Six spin-polarized electrons on Haldane's sphere at 2l = 12 with Coulomb repulsion in graphene's n = 1 level

N = 6 spin-polarized electrons share the 13 orbitals of one Landau level on a sphere, a finite shell with l = 6. That is one flux quantum above the value 2l = (5/2) N − 4 of Jain's ν = 2/5 state. With n_m the number of pairs of angular momentum 2l − m (m odd), and Haldane's pseudopotentials V_m as coefficients,
H = 0.5809 n₁ + 0.3626 n₃ + 0.2906 n₅ + 0.2581 n₇ + 0.2412 n₉ + 0.2331 n₁₁.
These are the rounded values for 1/r (in units of e²/εℓ) in graphene's n = 1 level (equal parts of n = 0 and n = 1), with r the chord in magnetic lengths ℓ and radius √(11/2). There is no neutralizing background. Bound the ground-state energy E.

Bounds are rounded outwards (lower ones down, upper ones up), and the certificate's constant down. Gaps come from the printed numbers.

The 6 numbers n_m ≥ 0 sum to 15. Spread evenly over the pair states they give 5.738, the mean energy of all 1,716 states. The occupations 0111000001110 of the L_z orbitals give E ≤ 5.303. An unrestricted determinant (80 ms) gives E ≤ 5.235. The best vector in 94 occupation states (20 ms) gives E ≤ 5.086. Gaps to the best upper bound are given as shares of the 0.652 gained below that mean.

Minimizing ⟨H⟩ over mean n_m, under conditions that every state obeys, bounds E from below. The rank-k density multipole has the square G_k = 6 + 2 Σ R_k(m) n_m ≥ 0, where the 6j symbol in R_k(m) = 13(−1)^m{6 6 12−m; 6 6 k} makes it a polynomial in x = (12 − m)(13 − m)/84 − 1: R₁ = x, R₂ = (84 x² + x − 28)/55.
With G₁ alone, the minimum 4.714 has n₃ = 84/17 and n₅ = 171/17, where R₁ ≈ 0.071, −0.333 and G₁ = 0. Dually, with rounded multipliers, every V_m ≥ 0.3498 + 0.1779 R₁, and Σ R_k n_m ≥ −3, so E ≥ 15·0.3498 − 3·0.1779 ≥ 4.713.
With G₁ and G₂ alone, the minimum 4.877 has n₃ ≈ 9.49, n₅ = 45/17 and n₁₁ = 63/22, where R₂ ≈ −0.500, −0.345, 0.929 and G₁ = G₂ = 0. Dually, again with rounded multipliers, every V_m ≥ 0.3760 + 0.1990 R₁ + 0.0553 R₂, so E ≥ 15·0.3760 − 3·0.2543 ≥ 4.877.
With G₁, …, G₈ alone, the minimum 4.888 has n₁ ≈ 0.0829, n₃ ≈ 9.39, n₅ ≈ 2.39, n₉ ≈ 1.20 and n₁₁ ≈ 1.94, where R₈ ≈ −0.027, −0.305, −0.076, −0.188, 0.143 and G₁ = G₂ = G₇ = G₈ = 0.
Each row gives the bound, and the multipole that its minimum violates most, both from unrounded n_m.
conditions | E ≥ | gap | worst multipole | time
G_k, k ≤ 1 | 4.714 | 57% | G₂ = −5.9 | <1 ms
G_k, k ≤ 2 | 4.877 | 32% | G₇ = −1.5 | <1 ms
G_k, k ≤ 3 | 4.877 | 32% | G₇ = −1.5 | <1 ms
G_k, k ≤ 4 | 4.877 | 32% | G₇ = −1.5 | <1 ms
G_k, k ≤ 5 | 4.877 | 32% | G₇ = −1.5 | <1 ms
G_k, k ≤ 6 | 4.877 | 32% | G₇ = −1.5 | <1 ms
G_k, k ≤ 8 | 4.888 | 30% | all ≥ 0 | 1 ms
Onsager's choice, subtracting the potential's own multipole expansion, gives 4.815 (gap 42%).

A rounded certificate for the full linear program subtracts
0.145 G₁ + 0.055 G₂ + 0.014 G₇ + 0.017 G₈
from H, leaving the constant −1.38600 and pair energies ≥ 0.41814. So E ≥ 15·0.41814 − 1.38600 ≥ 4.886. The best trial state's excess of 0.200 over that sits, by unrounded values, in G₂ (36%), G₁ (21%), G₇ (15%), G₈ (14%) and n₇ (13%), with the other 1% in smaller terms. The unrounded certificate, which isn't printed, proves the stronger 4.888.

For cubic O, O†O + OO† has no three-body part, so it constrains the n_m too. Its positivity for O = a†a†a† (T1: 13 blocks up to 2×2, 30 ms) gives 4.993 (gap 14%). Adding O = a†a†a (T2: 17 blocks up to 6×6, 70 ms) gives 5.023 (gap 9.7%). In all, 5.023 ≤ E ≤ 5.086, with the lower bound from the run with T2, whose own certificate isn't printed.

The mean n_m at each optimum, and the structure factor from all the unrounded n_m (uncertified):
m | x | spread evenly | linear program | + T1, T2 | best trial
1 | 0.57 | 4.42 | 0.08 | 1.13 | 1.47
3 | 0.07 | 3.65 | 9.39 | 7.24 | 6.63
5 | −0.33 | 2.88 | 2.39 | 2.56 | 2.96
7 | −0.64 | 2.12 | 0 | 1.41 | 1.42
9 | −0.86 | 1.35 | 1.20 | 1.62 | 1.52
11 | −0.98 | 0.58 | 1.94 | 1.04 | 0.99
G_k/6 for k = 1, …, 12, linear program: 0, 0, 0.20, 2.61, 1.22, 0.68, 0, 0, 0.25, 0.63, 1.13, 0.28.
+ T1, T2: 0.00, 0.20, 0.57, 1.75, 1.22, 0.60, 0.25, 0.22, 0.40, 0.64, 0.73, 0.44.
Best trial: 0.05, 0.22, 0.63, 1.62, 1.08, 0.62, 0.35, 0.27, 0.38, 0.60, 0.72, 0.46.

Adding ⟨H⟩ ≤ 5.086 and extremizing each quantity proves that every ground state has 1.13 ≤ ⟨n₁⟩ ≤ 1.76, 5.58 ≤ ⟨n₃⟩ ≤ 7.25, 5.61 ≤ ⟨G₄⟩ ≤ 11.88 and G₁ ≤ 0.546. As L(L + 1) = 42 G₁, its angular momentum is L ≤ 4, out of a possible 21.